24 bosons on Haldane's sphere at 2l = 10 with Gaussian repulsion

N = 24 bosons share the 11 orbitals of one Landau level on a sphere, a finite shell with l = 5. That is the value 2l = (1/2) N − 2 of the Read–Rezayi ν = 2 state. With n_m the number of pairs of angular momentum 2l − m (m even), and Haldane's pseudopotentials V_m as coefficients,
H = 0.377 n₀ + 0.055 n₂ + 0.009 n₄ + 0.002 n₆.
These are the rounded values for exp(−r²/2) in the n = 0 Landau level, with r the chord in magnetic lengths ℓ and radius √5. There is no neutralizing background. Bound the ground-state energy E.

Bounds are rounded outwards (lower ones down, upper ones up), and the certificate's constant down. Gaps come from the printed numbers, and the shares of the excess are rounded to sum to 100%.

The 6 numbers n_m ≥ 0 sum to 276. Spread evenly over the pair states they give 37.58, the mean energy of all 1.3×10⁸ states. The occupations 4 0 0 0 12 0 0 0 0 8 0 of the L_z orbitals give E ≤ 26.52. An unrestricted condensate (70 ms) gives E ≤ 27.81. Gaps to the best upper bound are given as shares of the 11.06 gained below that mean.

Minimizing ⟨H⟩ over mean n_m, under conditions that every state obeys, bounds E from below. The rank-k density multipole has the square G_k = 24 + 2 Σ R_k(m) n_m ≥ 0, where the 6j symbol in R_k(m) = 11(−1)^m{5 5 10−m; 5 5 k} makes it a polynomial in x = (10 − m)(11 − m)/60 − 1: R₁ = x, R₂ = (60 x² + x − 20)/39.
With G₁ alone, the minimum 8.99 has n₂ = 141.6 and n₄ = 134.4, where R₁ ≈ 0.200, −0.300 and G₁ = 0. Dually, with rounded multipliers, every V_m ≥ 0.0366 + 0.0920 R₁, and Σ R_k n_m ≥ −12, so E ≥ 276·0.0366 − 12·0.0920 ≥ 8.99.
With G₁ and G₂ alone, the minimum 17.04 has n₀ ≈ 16.88, n₂ ≈ 194.21 and n₁₀ = 714/11, where R₂ ≈ 0.577, −0.446, 1.000 and G₁ = G₂ = 0. Dually, again with rounded multipliers, every V_m ≥ 0.0794 + 0.2435 R₁ + 0.1640 R₂, so E ≥ 276·0.0794 − 12·0.4075 ≥ 17.02.
With G₁, …, G₃ alone, the minimum 22.66 has n₀ ≈ 40.30, n₂ ≈ 132.61, n₆ ≈ 88.62 and n₈ ≈ 14.48, where R₃ ≈ 0.330, −0.338, 0.295, −0.451 and G₁ = G₂ = G₃ = 0.
Each row gives the bound, and the multipole that its minimum violates most, both from unrounded n_m.
conditions | E ≥ | gap | worst multipole | time
G_k, k ≤ 1 | 8.99 | 158% | G₂ = −205 | <1 ms
G_k, k ≤ 2 | 17.04 | 86% | G₃ = −226 | <1 ms
G_k, k ≤ 3 | 22.66 | 35% | all ≥ 0 | <1 ms
Onsager's choice, subtracting the potential's own multipole expansion, gives 22.25 (gap 39%).

A rounded certificate for the full linear program subtracts
0.1028 G₁ + 0.0766 G₂ + 0.0263 G₃
from H, leaving the constant −4.93680 and pair energies ≥ 0.09994. So E ≥ 276·0.09994 − 4.93680 ≥ 22.64. The best trial state's excess of 3.88 over that sits, by unrounded values, in G₁ (42%), G₂ (37%), G₃ (15%) and n₄ (6%). The unrounded certificate, which isn't printed, proves the stronger 22.66.

In all, 22.66 ≤ E ≤ 26.52, with the lower bound from the unrounded certificate.

The mean n_m at each optimum, and the structure factor from all the unrounded n_m (uncertified):
m | x | spread evenly | linear program | best trial
0 | 0.83 | 87.82 | 40.30 | 53.21
2 | 0.20 | 71.09 | 132.61 | 111.05
4 | −0.30 | 54.36 | 0 | 24.51
6 | −0.67 | 37.64 | 88.62 | 65.62
8 | −0.90 | 20.91 | 14.48 | 21.61
10 | −1.00 | 4.18 | 0 | 0
G_k/24 for k = 1, …, 10, linear program: 0, 0, 0, 0.03, 7.93, 5.58, 0.41, 2.13, 4.64, 2.84.
Best trial: 0.67, 0.77, 0.90, 1.20, 6.05, 4.25, 1.96, 2.19, 4.06, 2.92.

Adding ⟨H⟩ ≤ 26.52 and extremizing each quantity proves that every ground state has 40.29 ≤ ⟨n₀⟩ ≤ 59.88, 51.49 ≤ ⟨n₂⟩ ≤ 136.67, ⟨G₅⟩ ≤ 190.39 and G₁ ≤ 37.6. As L(L + 1) = 30 G₁, its angular momentum is L ≤ 33, out of a possible 120.